Magnetization steps of spins 1 on a doubly bridged pair of triangles

All 6 sites have spin s = 1. H = Σ J Sᵢ·Sⱼ over 8 bonds:
J = 1 on 1–2, 1–3, 2–3, 2–5, 3–4, 4–5, 4–6, 5–6
Bound the lowest energy E(S) of each total spin. With M the total Sᶻ, which M are provably the ground state's in H − hM?

Bounds on E(S) are rounded outwards (lower ones down, upper ones up). Gaps, steps and percentages come from the printed numbers.

The polarized state has E(6) = 8×1 = 8. A magnon Σ uᵢS⁻ᵢ lowers this by ε if εuᵢ = Σⱼ J sⱼ(uᵢ − uⱼ). Here Σⱼ J sⱼ is 2 on {1,6} and 3 on {2,3,4,5}, which leads to ε(ε − 1)(ε − 3)²(ε − 4)(ε − 5) = 0. The largest ε is 5. With each spin split into 2s spins 1/2, magnons are bosons whose hard cores and SᶻSᶻ repulsion (J > 0) only raise the energy, so E(6 − k) ≥ 8 − 5k, and ε is the saturation field. A mode with this ε has u = 1 on {2,4} and −1 on {3,5}, and 0 elsewhere.

For S = 2, split H − M into solvable pieces, whose minima add up to a lower bound. S(A) sums the spins on the sites A, and a ⊗ b → c gives the sizes of two spins and of their sum. M′ is a piece's own M:
  S₂·S₅ is least at 1 ⊗ 1 → 0: −2; likewise S₃·S₄
  0.5 S(1,2,3)² − M′ is least at spin 0: 0.5×0 − 1×0 = 0; likewise S(4,5,6)²
The pieces' fields total 1 on every site. Subtract the squares' s(s+1) terms, 6. The sum is −2×2 − 6 = −10, so at M = S, E(S) ≥ −10 + S.

A moment bound minimizes ⟨H⟩ requiring only ⟨O†O⟩ ≥ 0 for spin polynomials O of a given degree (at degree 3, scalars and vectors on connected sites), and that S² acts as S(S+1) in the moments used. From degree 2 it also uses two facts about a sector's lowest state: ⟨[H, Sᵢ·Sⱼ×Sₖ]⟩ = 0, and ⟨[O, [H, O]]⟩ ≥ 0 for O = Σ c Sᵢ·Sⱼ. At S = 2 the sizes are 6 (<0.1 s), 45 (<0.1 s) and 136 (0.1 s) moments. Certified bounds on E(S), with the pieces retuned for each S:
S | multiplets | magnons ≥ | pieces ≥ | degree 1 ≥ | degree 2 ≥ | degree 3 ≥ | trial ≤
5 | 5 | 3.000 | 3.000 | −0.746 | 2.947 | 2.999 | 3.000
4 | 15 | −2.000 | −2.000 | −4.325 | −1.124 | −1.035 | −1.033
3 | 29 | −7.000 | −5.000 | −6.899 | −4.215 | −4.113 | −4.104
2 | 40 | −12.000 | −8.000 | −8.501 | −6.335 | −6.273 | −6.262
1 | 36 | −17.000 | −9.000 | −9.501 | −7.405 | −7.203 | −7.105
0 | 15 | −22.000 | −10.000 | −10.001 | −7.884 | −7.690 | −7.689

Relative to the spectrum's width, about 8 + 7.689 = 15.689, the worst gaps to the trial energies are 91% for magnons (at S = 0), 15% for pieces (at S = 0), 24% for degree 1 (at S = 5), 1.9% for degree 2 (at S = 1) and 0.62% for degree 3 (at S = 1).

M = S is lowest wherever its trial energy − hS is below the lower bound − hS′ of every other spin S′. That proves these steps below saturation:
  M = 0 between h = 0 and −7.203 + 7.689 = 0.486
  M = 1 between h = −7.105 + 7.69 = 0.585 and −6.273 + 7.105 = 0.832
  M = 2 between h = −6.262 + 7.203 = 0.941 and −4.113 + 6.262 = 2.149
  M = 3 between h = −4.104 + 6.273 = 2.169 and −1.035 + 4.104 = 3.069
  M = 4 between h = −1.033 + 4.113 = 3.08 and 3 + 1.033 = 4.033
  M = 5 between h = 3 + 1.035 = 4.035 and 8 − 3 = 5
The widest of these, at 1/3 of the full M, spans 24% of the saturation field.